The spin of four strongly repelling electrons on a nine-dot piece of the triangular lattice

The dots, with one orbital each, lie on a triangular grid:

   1   2   3
 4   5   6   7
   8       9

The 15 nearest-neighbour bonds are 1–2–3, 4–5–6–7, 1–4, 1–5, 2–5, 2–6, 3–6, 3–7, 4–8, 5–8, 6–9 and 7–9. The Hamiltonian is H = −t Σ hᵢⱼ + U Σ nᵢ↑nᵢ↓, where hᵢⱼ = Σσ (c†ᵢσ cⱼσ + h.c.) hops along a bond. Here t = −1, so energies are in units of |t|.

This finite Hubbard model holds four electrons, and E(S) is its lowest energy with total spin S. Which spin does the ground state have at large U, and from which U on can that be proved?

Each U that suffices for the proof is rounded up, as are bounds marked ≤, and any U up to which a trial state wins is rounded down. Ratios and percentages come from the printed numbers.

The one-electron levels are −2, −1.9059, −1.3028, −1.1950, −0.3119, 0, 0.7736, 2.3028 and 3.6392. The fully polarized state fills the lowest four, for an energy of −6.4037 at any U. Let T be the hopping, P project on states with no doubly occupied dot, and Q = 1 − P. At U = ∞ only PTP is left.

S | multiplets in P | in Q | lowest of T | lowest of PTP
0 | 252 | 288 | −7.8118 | −6.1523
1 | 378 | 252 | −7.2087 | −6.2923
2 | 126 | 0 | −6.4037 | −6.4037

The quintet wins at U = ∞, and since that state feels no repulsion, its energy E* ≈ −6.4037 is an upper bound at every U. For another spin, let γ be the height of PTP above E*, and κ the depth of T below E*, so that Q(H − E*)Q ≥ U − κ. With B = QTP, the Schur complement shows that this spin lies above E* once U > κ + ‖B(PTP − E*)⁻¹B†‖, and more crudely once U > κ + ‖B‖²/γ. For S = 0 the crude value is about 1.4081 + 25.95/0.2514. Keeping all of QHQ gives the exact U at which the spin passes E*. Each value is rounded up and verified (0.6 s in all), and covers every larger U.

S | κ | γ | ‖B‖² | U that suffices: crude | with the resolvent | with all of QHQ
0 | 1.4081 | 0.2514 | 25.95 | 105 | 15.8 | 11.3
1 | 0.8050 | 0.1114 | 17.60 | 159 | 14.1 | 10.1

So the ground state is a quintet for every U ≥ 11.3. The crude test asks for 14 times that, and the resolvent for 1.40 times. The limit is set by S = 0, although S = 1 comes closer at U = ∞. Trial states show where full polarization fails. Moving the top electron to the lowest orbital with its spin reversed gains 0.8050, and costs U times the double occupancy Σ⟨nᵢ↑⟩⟨nᵢ↓⟩ = 2×0.318×0.083 + 2×0.413×0.333 + 2×0.156×0.083 ≈ 0.354. A Gutzwiller factor g on the doubly occupied amplitudes trades one for the other.

g | ⟨T⟩ − E* ≤ | double occupancy ≤ | beats E* for U <
1 | −0.8050 | 0.35442 | 2.27
0.7 | −0.6701 | 0.21199 | 3.16
0.5 | −0.3870 | 0.12069 | 3.20
0.3 | 0.0828 | 0.04709 | never

The best state with one reversed spin beats E* up to U = 10, and one with S = 0 up to 11.2. The threshold for full polarization therefore lies between 11.2 and 11.3. The table's best Gutzwiller state gets to 28% of the latter. Uncertified values of E(S) − E*, for the spins that depend on U, are:

U | S = 0 | S = 1
0.5 | −1.162 | −0.644
1 | −0.964 | −0.513
2 | −0.676 | −0.328
5 | −0.259 | −0.101
10 | −0.029 | −0.001
20 | 0.106 | 0.054
50 | 0.192 | 0.088

Other electron numbers N < 9 go the same way, where no spin has over 2600 multiplets.

N | E* | other S | κ | γ | ‖B‖² | U with the resolvent | with all of QHQ
2 | −3.9059 (S = 1) | 0 | 0.0941 | 0.2794 | 15.57 | 4.43 | 0.43
3 | −5.2087 (S = 3/2) | 1/2 | 0.6972 | 0.0540 | 16.93 | 24.1 | 20
5 | −6.7156 (S = 5/2) | 1/2 | 2.3990 | 0.1043 | 27.16 | 42.7 | 37.6
5 | the same | 3/2 | 1.6881 | 0.0465 | 17.77 | 73.2 | 69.1